Casimir bounds for Mn₁₆ as a polyhedron of 2 triangles, 3 quadrilaterals, 4 pentagons and 2 hexagons

Sites 1, 2, 3, 7, 8, 9 are Mn³⁺ (s = 2); sites 4, 5, 6, 10…16 are Mn²⁺ (s = 5/2). H = Σ J Sᵢ·Sⱼ over 25 bonds (model values, cm⁻¹):
J = 4 on 1–2, 1–3, 2–3, 7–8, 7–9, 8–9
J = 3 on 4–5, 4–15, 5–6, 5–11, 6–15, 10–11, 10–13, 11–12, 12–13, 13–14, 13–16, 14–15, 15–16
J = −2 on 1–12, 2–14, 3–4, 6–7, 8–16, 9–10
Bound E₀, the lowest of its 9.4×10¹¹ energies, by splitting H into solvable pieces.

Bounds, including those in the coupled state's steps, are rounded outwards (lower ones down, upper ones up). Gaps, the slack and its shares come from the printed numbers.

If H is a sum of pieces, E₀ is at least the sum of their lowest eigenvalues. S(A) sums the spins on the sites A, so S(A)² = Σ s(s+1) + 2Σ Sᵢ·Sⱼ. Two such spins of sizes a and b, coupled to c (written a ⊗ b → c), have S(A)·S(B) = [c(c+1) − a(a+1) − b(b+1)]/2. Images are under the 4 symmetries generated by (1 3)(4 12)(5 11)(6 10)(7 9)(13 15) and (1 7)(2 8)(3 9)(4 10)(5 11)(6 12)(13 15)(14 16).

Minimizing each bond, E₀ ≥ −6×4×2×(2 + 1) − 6×2×2×(5/2) − 13×3×(5/2)×(5/2 + 1) = −545.25. That would need S₁₃·S(10,12,14,16) = −4×8.75 = −35, below its minimum −27.5.

A star is a site with some of its neighbours. A linear program shares the couplings among stars:
  3 S₁₃·S(10,12,14,16) ≥ −3×(5/2)×(10 + 1) = −82.5; likewise S₁₅·S(4,6,14,16)
  1.5 S₅·S(4,6,11) ≥ −1.5×(5/2)×(15/2 + 1) = −31.875; likewise S₁₁·S(5,10,12)
  2 S₁·S(2,3) ≥ −2×2×(4 + 1) = −20; likewise S₃·S(1,2), S₇·S(8,9) and S₉·S(7,8)
  2 S₂·S(1,3) ≥ −2×2×(4 + 1) = −20; likewise S₈·S(7,9)
  1.5 S₅·S(4,6) ≥ −1.5×(5/2)×(5 + 1) = −22.5; likewise S₁₁·S(10,12)
  −2 S₁·S₁₂ ≥ −2×2×(5/2) = −10; likewise S₃·S₄, S₆·S₇ and S₉·S₁₀
  −2 S₂·S₁₄ ≥ −2×2×(5/2) = −10; likewise S₈·S₁₆
Pairs in several pieces get their full J: 2×2 = 4 on 1–2, 1–3; 2×1.5 = 3 on 4–5, 5–11 (and pairs equivalent by symmetry). So E₀ ≥ −2×82.5 − 2×31.875 − 4×20 − 2×20 − 2×22.5 − 4×10 − 2×10 = −453.75. No weights do better: ⟨Sᵢ·Sⱼ⟩ = −5 on 1–2, 1–3; 5 on 1–12, 2–14; −7.5 on 4–5, 13–14; −6.25 on 4–15, 5–11 (and images) obeys all such inequalities at this energy. But it makes S(1,2,3)² = 18 + 2×(−3×5) = −12, below its minimum 0.

Adding triangles:
  3 S₁₃·S(10,12,14,16) ≥ −3×(5/2)×(10 + 1) = −82.5; likewise S₁₅·S(4,6,14,16)
  1.5 S₅·S(4,6,11) ≥ −1.5×(5/2)×(15/2 + 1) = −31.875; likewise S₁₁·S(5,10,12)
  2 S(1,2,3)² ≥ 0; likewise S(7,8,9)²
  1.5 S₅·S(4,6) ≥ −1.5×(5/2)×(5 + 1) = −22.5; likewise S₁₁·S(10,12)
  −2 S₁·S₁₂ ≥ −2×2×(5/2) = −10; likewise S₃·S₄, S₆·S₇ and S₉·S₁₀
  −2 S₂·S₁₄ ≥ −2×2×(5/2) = −10; likewise S₈·S₁₆
Pairs in several pieces get their full J: 2×1.5 = 3 on 4–5, 5–11 (and pairs equivalent by symmetry). Subtract the squares' s(s+1) terms, 12×6 = 72. So E₀ ≥ −2×82.5 − 2×31.875 − 2×22.5 − 4×10 − 2×10 − 72 = −405.75. Bicliques such as S(4,6)·S(5,15) gain nothing.

S(A)², S(B)² and S(A)·S(B) commute, so mixed pieces are solvable too, bonded or not:
  3 S₁₃·S(10,12,14,16) + (69/200) S(10,12,14,16)² is least at 5/2 ⊗ 10 → 15/2: 3×(−55/2) + (69/200)×110 = −891/20 [2 images]
  −(69/100) S(1,14)·S(2,12) + (3/10) S(1,14)² + (11/40) S(2,12)² is least at 9/2 ⊗ 9/2 → 9: −(69/100)×(81/4) + (3/10)×(99/4) + (11/40)×(99/4) = 207/800 [4 images]
  (3/2) S₅·S(4,6,11) ≥ −(3/2)×(5/2)×(15/2 + 1) = −255/8; likewise S₁₁·S(5,10,12)
  −(3/5) S₁₄·S(1,2,3) + 2 S(1,2,3)² is least at 5/2 ⊗ 0 → 5/2: −(3/5)×0 + 2×0 = 0 [2 images]
  −(11/20) S₄·S(2,3) + (69/200) S(2,3)² is least at 5/2 ⊗ 1 → 7/2: −(11/20)×(5/2) + (69/200)×2 = −137/200 [4 images]
  (3/2) S₅·S(4,6) − (69/200) S(4,6)² is least at 5/2 ⊗ 5 → 5/2: (3/2)×(−15) − (69/200)×30 = −657/20 [2 images]
  −(19/25) S₁·S₁₂ ≥ −(19/25)×2×(5/2) = −19/5; likewise S₃·S₄, S₆·S₇ and S₉·S₁₀
  −(1/50) S₂·S₁₄ ≥ −(1/50)×2×(5/2) = −1/10; likewise S₈·S₁₆
  −(69/100) S₄·S₁₆ ≥ −(69/100)×(5/2)×(5/2) = −69/16; likewise S₆·S₁₄, S₁₀·S₁₄ and S₁₂·S₁₆
  −(69/50) S₁₄·S₁₆ ≥ −(69/50)×(5/2)×(5/2) = −69/8
Pairs in several pieces get their full J: 4 + 69/100 − 69/100 = 4 on 1–2; −11/20 − 69/100 − 19/25 = −2 on 1–12; 3/5 − 3/5 = 0 on 1–14; 11/20 − 11/20 = 0 on 2–4; −1/50 − 3/5 − 2×69/100 = −2 on 2–14; 2×3/2 = 3 on 4–5, 5–11; 69/100 − 69/100 = 0 on 4–6, 4–14, 4–16; 2×69/100 − 69/50 = 0 on 14–16 (and pairs equivalent by symmetry). Subtract the squares' s(s+1) terms, (92/25)×(35/4) + (853/50)×6 = 3364/25. So E₀ ≥ −2×891/20 + 4×207/800 − 2×255/8 − 4×137/200 − 2×657/20 − 4×19/5 − 2×1/10 − 4×69/16 − 69/8 − 3364/25 = −39609/100.

Any state's mean energy bounds E₀ from above. A collinear state with 3, 4, 6, 7, 11, 13 down frustrates 1–2, 8–9, 14–15, 15–16 and gives −11×18.75 − 4×16 − 6×10 + 2×16 + 2×18.75 = −260.75. In a coupled state Sᵢ acts as gᵢS(A) (projection theorem), with g = 1 at first. Joining A to B adds the energy K times the product S(A)·S(B), where K = Σ J gᵢgⱼ over the bonds between them:
  Align S(4,6) to 5: g = 1/2.
  Align S(10,12) to 5: g = 1/2.
  Align S(14,16) to 5: g = 1/2.
  S₇ with S₈, 2 ⊗ 2 → 3: product (12 − 6 − 6)/2 = 0, K = 4, energy 0; g scales by 1/2 and 1/2.
  S(10,12) with S₁₁, 5 ⊗ 5/2 → 5/2: product (8.75 − 30 − 8.75)/2 = −15, K = 2×3×(1/2) = 3, energy −45; g scales by (30 − 15)/8.75 = 12/7 and −5/7.
  S₁ with S₂, 2 ⊗ 2 → 3: product (12 − 6 − 6)/2 = 0, K = 4, energy 0; g scales by 1/2 and 1/2.
  S(7,8) with S₉, 3 ⊗ 2 → 1: product (2 − 12 − 6)/2 = −8, K = 2×4×(1/2) = 4, energy −32; g scales by (12 − 8)/2 = 2 and −1.
  S(1,2) with S₃, 3 ⊗ 2 → 1: product (2 − 12 − 6)/2 = −8, K = 2×4×(1/2) = 4, energy −32; g scales by (12 − 8)/2 = 2 and −1.
  S(10,11,12) with S(14,16), 5/2 ⊗ 5 → 15/2: product (63.75 − 8.75 − 30)/2 = 12.5, K = 0, energy 0; g scales by (8.75 + 12.5)/63.75 = 1/3 and 2/3.
  S(1,2,3) with S(7,8,9), 1 ⊗ 1 → 2: product (6 − 2 − 2)/2 = 1, K = 0, energy 0; g scales by 1/2 and 1/2.
  S(4,6) with S₅, 5 ⊗ 5/2 → 5/2: product (8.75 − 30 − 8.75)/2 = −15, K = 2×3×(1/2) = 3, energy −45; g scales by (30 − 15)/8.75 = 12/7 and −5/7.
  S(10,11,12,14,16) with S₁₃, 15/2 ⊗ 5/2 → 5: product (30 − 63.75 − 8.75)/2 = −21.25, K = 2×3×(2/7) + 2×3×(1/3) = 26/7, energy −1105/14; g scales by (63.75 − 21.25)/30 = 17/12 and −5/12.
  S(4,5,6) with S(10…14,16), 5/2 ⊗ 5 → 15/2: product (63.75 − 8.75 − 30)/2 = 12.5, K = 3×(−5/7)×(−85/252) = 425/588, energy < 9.035; g scales by (8.75 + 12.5)/63.75 = 1/3 and 2/3.
  S(4,5,6,10…14,16) with S₁₅, 15/2 ⊗ 5/2 → 5: product (30 − 63.75 − 8.75)/2 = −21.25, K = 2×3×(2/7) + 2×3×(17/54) = 227/63, energy < −76.567; g scales by (63.75 − 21.25)/30 = 17/12 and −5/12.
  S(1,2,3,7,8,9) with S(4,5,6,10…16), 2 ⊗ 5 → 7: product (56 − 6 − 30)/2 = 10, K = −2×(289/756)×(1/2) − 2×2×(289/648)×(1/2) − 2×(−1/2)×(17/42) − 2×(17/42)×(1/2) − 2×(−1/2)×(289/756) = −289/324, energy −1445/162.
So E₀ ≤ −2×45 − 2×32 − 1105/14 + 9.035 − 76.567 − 1445/162 < −309.38, with S = 7.

method | certified E₀ | relative gap to −347.45
25 bonds | ≥ −545.25 | 57%
+ 78 stars | ≥ −453.75 | 31%
+ 2 triangles | ≥ −405.75 | 17%
+ 3 bicliques | ≥ −405.75 | 17%
27 pieces as above | ≥ −396.09 | 14%
best mixed pieces found on pairs, ≤ 6 connected sites, stars or bicliques (0.6 s) | ≥ −386.12 | 11%
SDP, ⟨O†O⟩ ≥ 0 for O linear in the spins (38 moments, <0.1 s) | ≥ −443.43 | 28%
SDP, O quadratic (1942 moments, 4 s) | ≥ −352.39 | 1.4%
collinear | ≤ −260.75 | 25%
coupled | ≤ −309.38 | 11%
matrix-product state (80 multiplets kept, S = 5, 12 s) | ≤ −347.45 | 0

Uncertified ⟨Sᵢ·Sⱼ⟩, averaged over images, in the matrix-product state (coupled state in brackets): −2.01 (−2.00) on 1–2, −3.81 (−4.00) on 1–3, 3.28 (0.00) on 1–12, 4.30 (2.23) on 2–14, −6.99 (−7.50) on 4–5, −5.83 (−6.07) on 4–15, −5.85 (3.01) on 5–11, −5.83 (−6.89) on 13–14. The last split's slack, −347.45 + 396.09 = 48.64, divides among its pieces by how far their means in that state (from unrounded correlations) exceed their minima:
piece | mean | minimum | share with images
−0.69 S(1,14)·S(2,12) + 0.3 S(1,14)² + 0.275 S(2,12)² | 2.8 | 207/800 | 21%
−0.69 S₄·S₁₆ | −1.8 | −4.3125 | 21%
−0.6 S₁₄·S(1,2,3) + 2 S(1,2,3)² | 3.9 | 0 | 16%
−0.76 S₁·S₁₂ | −2.5 | −3.8 | 11%
3 S₁₃·S(10,12,14,16) + 0.345 S(10,12,14,16)² | −42.2 | −44.55 | 10%
1.5 S₅·S(4,6,11) | −29.8 | −31.875 | 9%
−0.55 S₄·S(2,3) + 0.345 S(2,3)² | 0.10 | −0.685 | 6%
1.5 S₅·S(4,6) − 0.345 S(4,6)² | −31.3 | −32.85 | 6%
−1.38 S₁₄·S₁₆ | −8.51 | −8.625 | <0.5%
−0.02 S₂·S₁₄ | −0.09 | −0.1 | <0.5%